Temple and Schur bounds for Fe₄Mn as a 5-site fragment of the triangular lattice

Sites 1, 2, 4, 5 are Fe³⁺ (s = 5/2); site 3 is Mn³⁺ (s = 2). H = Σ J Sᵢ·Sⱼ over 6 bonds (model values, cm⁻¹):
J = 40 on 1–2, 2–4
J = 10 on 1–3, 3–5
J = 9 on 3–4
J = 8 on 2–3
Bound E(S), the lowest energy of total spin S, and find the ground state's spin.

Bounds are rounded outwards (lower ones down, upper ones up), and the squared elements w and the terms of Schur's sum are rounded up. Errors and differences come from the printed numbers.

With S(…) summing spins, H is H₀ = 40 S(1,4)·S₂ + 9 S(1,2,4,5)·S₃ plus V = S₁·S₃ − S₂·S₃ + S₃·S₅. If S(1,4), S(1,2,4) and S(1,2,4,5) have spins a, b and c, H₀ has Kambe's levels ε = −20 a(a+1) + 20 b(b+1) − 4.5 c(c+1) + 4.5 S(S+1) − 202. Piece by piece,
  S₃·S(1,5) ≥ −2×(5 + 1) = −12
  −S₂·S₃ ≥ −(5/2)×2 = −5
So V ≥ −12 − 5 = −17.

By Weyl, a sector's nth level is at least its nth ε − 17; ρ is this bound for n = 2. Its first Kambe state has ⟨H⟩ = η ≥ E, where each bond of V adds J × projection factors × the dot product of the groups it joins. V's squared elements w to other states follow from 6j symbols, and only nonzero ones are listed. Temple gives E ≥ η − Σw/(ρ − η) if η < ρ. The Schur complement gives E ≥ L if L < ρ and Σ w/(ε − 17 − L) ≤ η − L.

S = 3, 105 multiplets: (a, b, c) = (5, 5/2, 5) at ε = −708, (5, 5/2, 4) at −663, (5, 5/2, 3) at −627, (5, 5/2, 2) at −600, …
  η = −708 + 1×(3/7)×(−12) − 1×(−5/14)×(−12) + 1×(1/2)×(−12) = −5064/7, between −723.428572 and −723.428571, and ρ = −680.
  To (5, 5/2, 4) at −663: w = (6×1 + 5×1 − 7×1)²×11/294 < 0.59864
  To (5, 7/2, 5) at −568: w = (1 + 2×1)²×27/49 < 4.9592
  To (4, 3/2, 4) at −563: w < 1.4939
  To (5, 7/2, 4) at −523: w = (1 + 2×1)²×1/98 < 0.091837
  To (4, 5/2, 5) at −508: w < 0.89796
  To (4, 5/2, 4) at −463: w < 0.04573
  To (4, 7/2, 5) at −368: w < 0.0068028
  To (4, 7/2, 4) at −323: w < 0.00012598
  Temple: E ≥ −723.428572 − 8.09419578/43.428571 ≥ −723.6150.
  Schur: L = −723.4938 works, as 0.59864/43.4938 + 4.9592/138.4938 + 1.4939/143.4938 + 0.091837/183.4938 + 0.89796/198.4938 + 0.04573/243.4938 + 0.0068028/338.4938 + 0.00012598/383.4938 ≤ 0.013764 + 0.035809 + 0.010411 + 0.000501 + 0.004524 + 0.000188 + 0.000021 + 0.000001 = 0.065219 ≤ 0.065228.

S = 2, 90 multiplets: (a, b, c) = (5, 5/2, 4) at ε = −690, (5, 5/2, 3) at −654, (5, 5/2, 2) at −627, (5, 5/2, 1) at −609, …
  η = −690 + 1×(3/7)×(−10) − 1×(−5/14)×(−10) + 1×(1/2)×(−10) = −4920/7, between −702.857143 and −702.857142, and ρ = −671.
  To (5, 5/2, 3) at −654: w = (6×1 + 5×1 − 7×1)²×20/343 < 0.93295
  To (4, 3/2, 4) at −590: w < 1.2732
  To (4, 3/2, 3) at −554: w < 0.98215
  To (5, 7/2, 4) at −550: w = (1 + 2×1)²×825/784 < 9.4707
  To (5, 7/2, 3) at −514: w = (1 + 2×1)²×135/5488 < 0.2214
  To (4, 5/2, 4) at −490: w < 0.62359
  To (4, 5/2, 3) at −454: w < 0.071267
  To (4, 7/2, 4) at −350: w < 0.012992
  To (4, 7/2, 3) at −314: w < 0.0003037
  Temple: E ≥ −702.857143 − 13.5885527/31.857142 ≥ −703.2837.
  Schur: L = −702.9815 works, as 0.93295/31.9815 + 1.2732/95.9815 + 0.98215/131.9815 + 9.4707/135.9815 + 0.2214/171.9815 + 0.62359/195.9815 + 0.071267/231.9815 + 0.012992/335.9815 + 0.0003037/371.9815 ≤ 0.029172 + 0.013266 + 0.007442 + 0.069647 + 0.001288 + 0.003182 + 0.000308 + 0.000039 + 0.000001 = 0.124345 ≤ 0.124357.

Diagonalization certifies −723.487620 ≤ E(3) ≤ −723.487619. Errors from that upper end, relative to η − E ≈ −723.428571 + 723.487619 = 0.059048, with Schur and Ritz keeping the lowest Kambe states exactly:
  Weyl: ≥ −725 (2561%)
  Temple: ≥ −723.6150 (216%)
  1 state: ≥ −723.4938 (10%), ≤ −723.428571 (100%)
  2 states: ≥ −723.4903 (4.5%), ≤ −723.4402 (80%)
  3 to 5 states: ≥ −723.4903 (4.5%), ≤ −723.4402 (80%)
  9 states: ≥ −723.48777 (0.26%), ≤ −723.4832 (7.5%)
  16 states: ≥ −723.487621 (<0.01%), ≤ −723.487581 (0.064%)
Second-order perturbation theory, −723.428571 − 0.59864/45 − 4.9592/140 − 1.4939/145 − 0.091837/185 − 0.89796/200 − 0.04573/245 − 0.0068028/340 − 0.00012598/385 ≈ −723.4928, is too low by 8.8% of η − E.

For other spins Weyl gives E(1) ≥ −689 from (5, 5/2, 3), E(4) ≥ −689 from (5, 5/2, 5), E(0) ≥ −671 from (5, 5/2, 2), and no less for the rest. So S = 3 is lowest, by between −702.9815 + 723.487619 = 20.506119 and −702.857142 + 723.48762 = 20.630478 cm⁻¹.